Handy–Bessis bounds for the potential −8x⁶ + 4x² on −1 < x < 1

A particle is held in −1 < x < 1 by hard walls, where ψ = 0. It has H = ½p² + V, with V = −8x⁶ + 4x² and ħ = m = 1. V has a local minimum of 0 at x = 0; local maxima of 1.09 at x ≈ ±0.639. Bound the lowest level, E₀.

Bounds, including derived ones, are rounded outwards (lower ones down, upper ones up). Widths and widening factors come from the printed numbers.

The lowest state has no node, so μₜ = ∫xᵗψ dx are the moments of a positive measure. For a test function h, (H − E)h = R with
  R = −0.5h″ + (−8x⁶ + 4x² − E)h.
At E = E₀, ∫Rψ dx = −σh(−1) − σh(1), where σ = 0.5|ψ′| at x = 1. Taking h = xᵗ for even t gives
  −8μₜ₊₆ + 4μₜ₊₂ − Eμₜ − 0.5t(t − 1)μₜ₋₂ + 2σ = 0
With μ₀ = 1, in terms of E, μ₂, μ₄ and μ₆,
  σ = 0.5E − 2μ₂ + 4μ₆
  μ₈ = −0.125 + 0.125E − 0.5μ₂ − 0.125Eμ₂ + 0.5μ₄ + μ₆
  μ₁₀ = 0.125E − 1.25μ₂ − 0.125Eμ₄ + 1.5μ₆
  μ₁₂ = (−1 + 3E − 12μ₂ − Eμ₂ − 26μ₄ + 24μ₆ − 2Eμ₆)/16
  μ₁₄ = (13E − E² − 72μ₂ + 4Eμ₂ + E²μ₂ − 8Eμ₄ − 112μ₆ − 8Eμ₆)/64

Their Hankel matrix must be positive, also when weighted by 1 − x². For instance,
  μ₄μ₈ − μ₆² = −0.125μ₄ + 0.125Eμ₄ − 0.5μ₂μ₄ − 0.125Eμ₂μ₄ + 0.5μ₄² + μ₄μ₆ − μ₆² ≥ 0
Where that fails, some h has R > 0 and is not negative at a wall, which the integral above forbids at E₀. At E = 0.7,
  h = −x² + 1.1
  h″ = −2
  R = 8x⁸ − 8.8x⁶ − 4x⁴ + 5.1x² + 0.23
R is positive for −1 < x < 1, with minimum 0.23 at x = 0. As h > 0 too, the local energy E + R/h exceeds E, and E₀ > 0.7 (Barta).
At E = 1.52,
  h = −x⁶ + 2.2x⁴ − 3.4x² + 2.22
  h″ = −30x⁴ + 26.4x² − 6.8
  R = 8x¹² − 17.6x¹⁰ + 23.2x⁸ − 7.44x⁶ − 1.944x⁴ + 0.848x² + 0.0256
R is positive for −1 < x < 1, with minimum 0.023 at x ≈ ±0.644. Also h > 0, so E₀ > 1.52.
At E = 2.2,
  h = −x⁴ + 3x² − 1.9
  h″ = −12x² + 6
  R = 8x¹⁰ − 24x⁸ + 11.2x⁶ + 14.2x⁴ − 8.2x² + 1.18
R is positive for −1 < x < 1, with minimum 0.10 at x ≈ ±0.512. Here h(1) = 0.1, and h changes sign at x ≈ ±0.953. Kept only where h < 0, so that hR < 0, the test function is a trial state of energy below E, so E₀ < 2.2.
At E = 1.63,
  h = −x⁸ + 3.5x⁶ − 5.4x⁴ + 7.53x² − 4.625
  h″ = −56x⁶ + 105x⁴ − 64.8x² + 15.06
  R = 8x¹⁴ − 28x¹² + 39.2x¹⁰ − 44.61x⁸ + 37.695x⁶ − 13.578x⁴ + 1.6261x² + 0.00875
R is positive for −1 < x < 1, with minimum 0.0073 at x ≈ ±0.540. Here h(1) = 0.005, and h changes sign just inside the walls, so E₀ < 1.63.
The table has the best bounds found as more moments are used, each with an exactly checked h. Diagonalization guides the search for E. The interval's width is relative to the first excitation energy, E₁ − E₀ ≈ 4.01.

moments up to | largest parity block | E₀ | width | seconds
x⁶ | 2 | ≥ −4.1 | — | 0.04
x⁸ | 3 | ≥ 0.9 | — | 0.05
x¹⁰ | 3 | [1.15, 1.99] | 0.21 | 0.06
x¹² | 4 | [1.54, 1.77] | 0.057 | 0.06
x¹⁴ | 4 | [1.590, 1.624] | 0.0085 | 0.07
x¹⁶ | 5 | [1.60246, 1.60324] | 1.9×10⁻⁴ | 0.09
x²⁰ | 6 | [1.60268, 1.60295] | 6.7×10⁻⁵ | 0.09
x²⁴ | 7 | [1.6028372, 1.60283830] | 2.7×10⁻⁷ | 0.1

With moments up to x¹²: leaving out the matrix weighted by 1 − x² widens the interval to [1.54, 1.99], by a factor of 2.0.

E₀ is concave in the coefficient of x² in V, with slope ⟨x²⟩. The same method gives E₀ ≥ 1.4785866 at 3 and E₀ ≥ 1.7227097 at 5. The chords to E₀ ≤ 1.60283830 at 4 put ⟨x²⟩ in [0.1198, 0.1243], and diagonalization gives 0.1220.

Let E* be the lowest level for odd states. With test functions x h,
  R = −0.5h″ − x⁻¹h′ + (−8x⁶ + 4x² − E)h
  −8μₜ₊₆ + 4μₜ₊₂ − Eμₜ − 0.5t(t + 1)μₜ₋₂ + 2σ = 0
  σ = 0.5E − 2μ₂ + 4μ₆
  μ₈ = −0.375 + 0.125E − 0.5μ₂ − 0.125Eμ₂ + 0.5μ₄ + μ₆
  μ₁₀ = 0.125E − 1.75μ₂ − 0.125Eμ₄ + 1.5μ₆
At E = 5.608,
  h = x⁸ − 3.58x⁶ + 6.32x⁴ − 8.019x² + 4.27905
  h′ = 8x⁷ − 21.48x⁵ + 25.28x³ − 16.038x
  h″ = 56x⁶ − 107.4x⁴ + 75.84x² − 16.038
  R = −8x¹⁴ + 28.64x¹² − 46.56x¹⁰ + 44.224x⁸ − 24.87576x⁶ + 7.66144x⁴ − 1.113248x² + 0.0600876
R is positive for −1 < x < 1, with minimum 2.9×10⁻⁴ at x ≈ ±0.773. Also h > 0, so E* > 5.608.
At E = 5.62,
  h = −x⁸ + 3.57x⁶ − 6.31x⁴ + 8.026x² − 4.2858
  h′ = −8x⁷ + 21.42x⁵ − 25.24x³ + 16.052x
  h″ = −56x⁶ + 107.1x⁴ − 75.72x² + 16.052
  R = 8x¹⁴ − 28.56x¹² + 46.48x¹⁰ − 44.308x⁸ + 24.983x⁶ − 7.4038x⁴ + 0.85068x² + 0.008196
R is positive for −1 < x < 1, with minimum 5.7×10⁻⁴ at x ≈ ±0.632. Here h(1) = 0.0002, and h changes sign just inside the walls, so E* < 5.62.
Moments up to x²⁴ put E* in [5.61209113, 5.6120920], and E* − E₀ in [4.00925283, 4.00925480].